One electron in BeH₂⁵⁺, with neighbouring nuclei 0.8 bohr apart

Nuclei of charges 4, 1 and 1 are fixed at the corners of an equilateral triangle of side 0.8 bohr. In atomic units and in the continuum, an electron has h = −∇²/2 − Σ Zₖ/rₖ. Bound its lowest level E.

Final and intermediate bounds are rounded outwards (lower ones down, upper ones up), with their coefficients rounded in the safe direction. Gaps come from the printed bounds.

1. The united atom. With kinetic shares 2/3, 1/6, 1/6, h is an average of atoms of charge 6, so E ≥ −6²/2 = −18.

2. One function on each nucleus. With K = (κ² − ∇²)/2, each 1/rₖ is K/κ on e^(−κrₖ) and at most K/(2κ) on its K-orthogonal complement (Coulomb Sturmians). In K's inner product their normalized overlap is S = (1 + κd)e^(−κd) at distance d. So h's nth level is at least −κ²/2 if Σ Zₖ + λₙ ≤ 2κ, where λₙ is the nth largest eigenvalue of SₖₗZₗ.
At κ = 5.04, S is at most 0.0893 (d = 0.8), and λ₁ is at most the largest row sum with the weights 1, 0.12, 0.12:
nucleus 1: 4 + 0.24·0.0893 ≤ 4.022
nuclei 2 and 3: 1 + (4.12·0.0893)/0.12 ≤ 4.066
As 6 + 4.066 ≤ 2·5.04, E ≥ −5.04²/2 ≥ −12.71.

3. A ball around each nucleus. For any vector field F, −∇² ≥ div F − F². Take F outward, of size Z(1 − x²) with x = r/a, in disjoint balls of radius a, and zero outside. In a ball that leaves the potential −W, with W ≤ Z²(1 − x²)²/2 + 2Zx/a + Σ Zₖ/(dₖ − ax), summed over the other nuclei at distances dₖ. That sum is convex, so it lies below its chord. The resulting quartic is convex for x ≥ 0.6, and below that x² − x⁴/2 ≥ 0.82x². Outside the balls the attraction is harmonic, so it peaks on a surface, where it's below W. Hence E ≥ −max W.
Nucleus 1, a = 0.52: the chord runs from 2/0.8 = 2.5 to 2/0.28 ≤ 7.143, so
W ≤ 10.5 + 20.03x − 16x² + 8x⁴ ≤ max(10.5 + 0.6·20.03 − 0.36·13.12, 22.53) = 22.53.
Nuclei 2 and 3, a = 0.28: the chord runs from 5/0.8 = 6.25 to 5/0.52 ≤ 9.616, so
W ≤ 6.75 + 10.51x − x² + x⁴/2 ≤ max(6.75 + 0.6·10.51 − 0.36·0.82, 16.76) = 16.76.
So E ≥ −22.53.

4. A trial state. Put e^(−s) at nucleus 1, with s = 4r. Its kinetic energy is (1/2)·4², and its potential is 4·v(s), with v = 1/s − (1/s + 1)e^(−2s).
Charge 4 at the centre: v = 1.
Charge 2 at distance 0.8: s = 3.2 and v ≥ 0.31031.
So E ≤ (1/2)·4² − 4·(4 + 2·0.31031) ≤ −10.48.

Result: −12.71 ≤ E ≤ −10.48. Relative to the trial state's total binding, 10.48, the gaps are 71.8% (united atom), 21.3% (Sturmians) and 115% (balls). The nuclei repel by 9/0.8 = 11.25, so the total is at least −1.46, above the −8 of separated nuclei.

Second case. Nuclei of charges 4, 1 and 1 are fixed at the corners of an equilateral triangle of side 1.2 bohr.

1. The united atom. As in the last case.

2. One function on each nucleus.
At κ = 5.01, S is at most 0.0172 (d = 1.2), and λ₁ is at most the largest row sum with the weights 1, 0.023, 0.023:
nucleus 1: 4 + 0.046·0.0172 ≤ 4.001
nuclei 2 and 3: 1 + (4.023·0.0172)/0.023 ≤ 4.009
As 6 + 4.009 ≤ 2·5.01, E ≥ −5.01²/2 ≥ −12.551.

3. A ball around each nucleus.
Nucleus 1, a = 0.78: the chord runs from 2/1.2 ≤ 1.667 to 2/0.42 ≤ 4.762, so
W ≤ 9.667 + 13.36x − 16x² + 8x⁴ ≤ max(9.667 + 13.36²/(4·13.12), 15.027) = 15.027.
Nuclei 2 and 3, a = 0.42: the chord runs from 5/1.2 ≤ 4.167 to 5/0.78 ≤ 6.411, so
W ≤ 4.667 + 7.006x − x² + x⁴/2 ≤ max(4.667 + 0.6·7.006 − 0.36·0.82, 11.173) = 11.173.
So E ≥ −15.027.

4. A trial state. Put e^(−s) at nucleus 1, with s = 4r. Its kinetic energy is (1/2)·4², and its potential is 4·v(s), with v = 1/s − (1/s + 1)e^(−2s).
Charge 4 at the centre: v = 1.
Charge 2 at distance 1.2: s = 4.8 and v ≥ 0.20825.
So E ≤ (1/2)·4² − 4·(4 + 2·0.20825) = −9.666.

Result: −12.551 ≤ E ≤ −9.666. Relative to the trial state's total binding, 9.666, the gaps are 86.2% (united atom), 29.8% (Sturmians) and 55.5% (balls). The nuclei repel by 9/1.2 = 7.5, so the total is at least −5.051, above the −8 of separated nuclei.

Third case. Nuclei of charges 4, 1 and 1 are fixed at the corners of an equilateral triangle of side 1.65 bohr.

1. The united atom. As in the last case.

2. A ball around each nucleus.
Nucleus 1, a = 1.0725: the chord runs from 2/1.65 ≤ 1.213 to 2/0.5775 ≤ 3.464, so
W ≤ 9.213 + 9.711x − 16x² + 8x⁴ ≤ max(9.213 + 9.711²/(4·13.12), 10.924) ≤ 11.010.
Nuclei 2 and 3, a = 0.5775: the chord runs from 5/1.65 ≤ 3.031 to 5/1.0725 ≤ 4.663, so
W ≤ 3.531 + 5.096x − x² + x⁴/2 ≤ max(3.531 + 0.6·5.096 − 0.36·0.82, 8.127) = 8.127.
So E ≥ −11.01.

3. A trial state. Put e^(−s) at nucleus 1, with s = 4r. Its kinetic energy is (1/2)·4², and its potential is 4·v(s), with v = 1/s − (1/s + 1)e^(−2s).
Charge 4 at the centre: v = 1.
Charge 2 at distance 1.65: s = 6.6 and v ≥ 0.15151.
So E ≤ (1/2)·4² − 4·(4 + 2·0.15151) ≤ −9.212.

Result: −11.01 ≤ E ≤ −9.212. Relative to the trial state's total binding, 9.212, the gaps are 95.4% (united atom) and 19.5% (balls). The nuclei repel by 9/1.65 ≥ 5.454, so the total is at least −5.556, above the −8 of separated nuclei.